Boundary terms in a cluster bound for the attractive Hubbard model on the triangular lattice at n = 1

Spin-½ electrons move on an infinite two-dimensional lattice. The bond vectors, in the lattice basis, are (1,0), (0,1), (1,1). Each site has six bonds.

  H = −Σ_bonds t T_ij + Σ_sites U d_i,

with T_ij = Σ_σ (c†_iσ c_jσ + h.c.), n_i = n_i↑ + n_i↓ and d_i = n_i↑ n_i↓. Here t = 1 and U = −4. There is n = 1 electron per site, and e is the ground-state energy per site.

Take the cluster 00 01 02 11 12 22, with sites numbered 1 to 6 in that order. Sites are named by position, so 10 is the site at (1,0). Which equalities between the means of equivalent operators raise its lower bound on e most, starting from equal weights?

Bounds are rounded outwards (lower ones down, upper ones up). Gaps and percentages come from the printed numbers.

Averaging a ground state over the lattice's symmetries keeps its energy and gives equivalent terms equal means. So if a cluster operator h has the same total coefficient, for each type of term, as one cell of H − μ Σ n_i, then e − μ = ⟨h⟩, which is at least the lowest level λ of h over all sectors of particle number and Sᶻ. Each bound has its own best μ, and a cluster's means refer to a mixture of the lowest states of h with the right density. The cluster has the bonds 12 14 23 24 25 35 45 46 56. Equal weights give
  h = −(1/3)(T_12 + T_14 + T_23 + T_24 + T_25 + T_35 + T_45 + T_46 + T_56) − (2/3)(d_1 + d_2 + d_3 + d_4 + d_5 + d_6) − μ[(1/6)(n_1 + n_2 + n_3 + n_4 + n_5 + n_6)],
and e ≥ −4.1325 at μ ≈ −0.18. The largest sector has 400 states. Some of the means that should agree are (uncertified)
  d_1 0.454, d_2 0.187;
  T_12 1.115, T_24 0.621;
  n_1 1.249, n_2 0.751.

Upper bounds come from trial states. Uncorrelated sites, filled at random so as to minimize just the on-site terms, have energy −2. A BCS state (on-site pair amplitudes up to 0.31) gives e ≤ −3.0857. Separate strips holding 5/6 of the bonds, in matrix-product states of bond dimension 50, give e ≤ −2.9052. A gap is the distance from a lower bound to −3.0857, relative to the energy −2 + 3.0857 = 1.0857 gained over the uncorrelated sites.

If operators F and G are equivalent in the lattice, a multiple of F − G may be added to h, and the best one forces ⟨F⟩ = ⟨G⟩. Below, operators are averaged over the permutations generated by (2 4)(3 6) and (1 3)(4 5). We write S_i for the spin at i, X_ij = Σ_σ (c†_iσ c_jσ + h.c.) n_i,−σ, Y_ij = Σ_σ (c†_iσ c_jσ + h.c.)(n_i,−σ − n_j,−σ)² and S_ij = ½ c†_i σ c_j + h.c. (σ being the Pauli matrices). For the five types of operator whose means disagree most, among simple ones on up to three orbitals, imposing just the most violated relation gives
  n_1 − n_2, with mean 0.498: e ≥ −4.0743;
  T_12 − T_24, with mean 0.494: e ≥ −4.0414;
  Y_12 − Y_24, with mean 0.460: e ≥ −4.0174;
  X_12 − X_24, with mean 0.424: e ≥ −3.8954;
  n_2 T_14 − n_2 T_45, with mean 0.304: e ≥ −4.0839.
Each step below makes such trials and keeps the best, reoptimizing all coefficients. An arrow is a translation, and ~ another symmetry.
step | F | G | their sites | ⟨F⟩, ⟨G⟩ before | both after | lower bound | its rise as a share of the starting gap
1 | X_12 | X_24 | 00 01 ~ 01 11 | 0.663, 0.239 | 0.403 | −3.8954 | 23%
2 | d_1 T_25 | d_2 T_46 | 00 01 12 ~ 01 11 22 | 0.579, 0.259 | 0.403 | −3.8549 | 3.9%
3 | n_2 T_46 | n_1 T_25 | 01 11 22 ~ 00 01 12 | 1.152, 1.025 | 1.086 | −3.8137 | 3.9%
4 | X_21 | X_12 | 01 00 ~ 00 01 | 0.439, 0.407 | 0.422 | −3.8077 | 0.6%
5 | d_1 T_24 | d_2 T_14 | 00 01 11 ~ 01 00 11 | 0.164, 0.146 | 0.148 | −3.8067 | 0.1%
6 | n_2 d_1 | n_2 d_4 | 01 00 ~ 01 11 | 0.262, 0.245 | 0.254 | −3.8059 | 0.1%
7 | n_2 n_4 | n_1 n_2 | 01 11 ~ 00 01 | 0.887, 0.869 | 0.873 | −3.8035 | 0.2%
8 | S_2·S_14 | S_1·S_24 | 01 00 11 ~ 00 01 11 | −0.110, −0.114 | −0.110 | −3.8032 | 0.03%
9 | n_2 T_14 | n_1 T_24 | 01 00 11 ~ 00 01 11 | 0.626, 0.616 | 0.623 | −3.8027 | 0.05%

At step 3 the largest mismatch, 0.234 between n_2 T_14 and n_1 T_24, would have gained 0.0167, against 0.0412 for the one kept. Steps 1, 2, 3, 4, 5, 6, 7, 8 and 9 bring in operators that h did not contain. Rounded to three decimals, the final certificate, at μ = −1.248, adds to h
  1.553(X_12 − X_24) + 0.545(d_1 T_25 − d_2 T_46) + 0.154(n_2 T_46 − n_1 T_25) + 0.345(X_21 − X_12) + 0.289(d_1 T_24 − d_2 T_14) + 0.7(n_2 d_1 − n_2 d_4) + 0.32(n_2 n_4 − n_1 n_2) + 0.227(S_2·S_14 − S_1·S_24) + 0.092(n_2 T_14 − n_1 T_24).
With 0, 1, 2, … electrons the lowest levels are about 0.00, −0.87, −2.29, −2.40, −2.510, −2.529, −2.555, −2.42, −2.43, −2.10, −1.98, −1.59, −1.50. The proved minimum gives e ≥ −2.5547 − 1.248 = −3.8027.

Optimizing the weights of H's terms imposes 3 relations and gives −3.8287. Whole families, with P_ij = c†_i↑ c†_i↓ c_j↓ c_j↑ + h.c. and R_kij = c†_k↑ c†_k↓ (c_i↓ c_j↑ + c_j↓ c_i↑) + h.c., add to that:
family | more relations | lower bound | share of that gap closed
+ X_ij | 3 | −3.8016 | 3.6%
+ R_kij | 3 | −3.8147 | 1.9%
+ P_ij | 1 | −3.8190 | 1.3%
+ n_k S_i·S_j | 3 | −3.8202 | 1.1%
+ S_k·S_ij | 3 | −3.8213 | 1.0%
+ n_i d_j | 3 | −3.8226 | 0.8%
+ n_k T_ij | 3 | −3.8228 | 0.8%
+ d_k S_i·S_j | 3 | −3.8233 | 0.7%
+ d_k T_ij | 3 | −3.8239 | 0.6%
+ d_i d_j | 1 | −3.8241 | 0.6%
+ S_i·S_j | 1 | −3.8253 | 0.5%
+ n_i n_j | 1 | −3.8268 | 0.3%
+ n_k n_i n_j | 1 | −3.8280 | 0.1%
+ the families on up to two orbitals together | 11 | −3.8014 | 3.7%
+ the families on up to three orbitals together | 30 | −3.8012 | 3.7%
The first eight families' largest mismatches at the optimized weights are X_21 0.430 against X_24 0.382; R_214 0.217 against R_124 0.148; P_12 0.211 against P_24 0.176; n_2 S_1·S_4 −0.023 against n_1 S_2·S_4 −0.041; S_2·S_14 −0.112 against S_1·S_24 −0.126; n_2 d_4 0.282 against n_1 d_2 0.244; n_1 T_24 0.667 against n_2 T_14 0.615; d_2 S_1·S_4 −0.006 against d_1 S_2·S_4 −0.012.
The family Y_ij, with one relation, gains next to nothing alone and has no row. The last row took 0.6 s from a warm start, and the nine chosen relations reach 99.5% of its gain over their starting point.

The gap 0.7155 of the best bound splits among the terms of H by the difference of their uncertified means:
term | coefficient per site | mean in the bound | in the best trial state | part of the gap
d_i | −4 | 0.3105 | 0.3432 | −0.1308
T_ij | −3 | 0.8531 | 0.5710 | 0.8463

Result: −3.8012 ≤ e ≤ −3.0857, a gap of 66%. The lower bound comes from adding the families on up to three orbitals together, by a separate certificate that is not shown.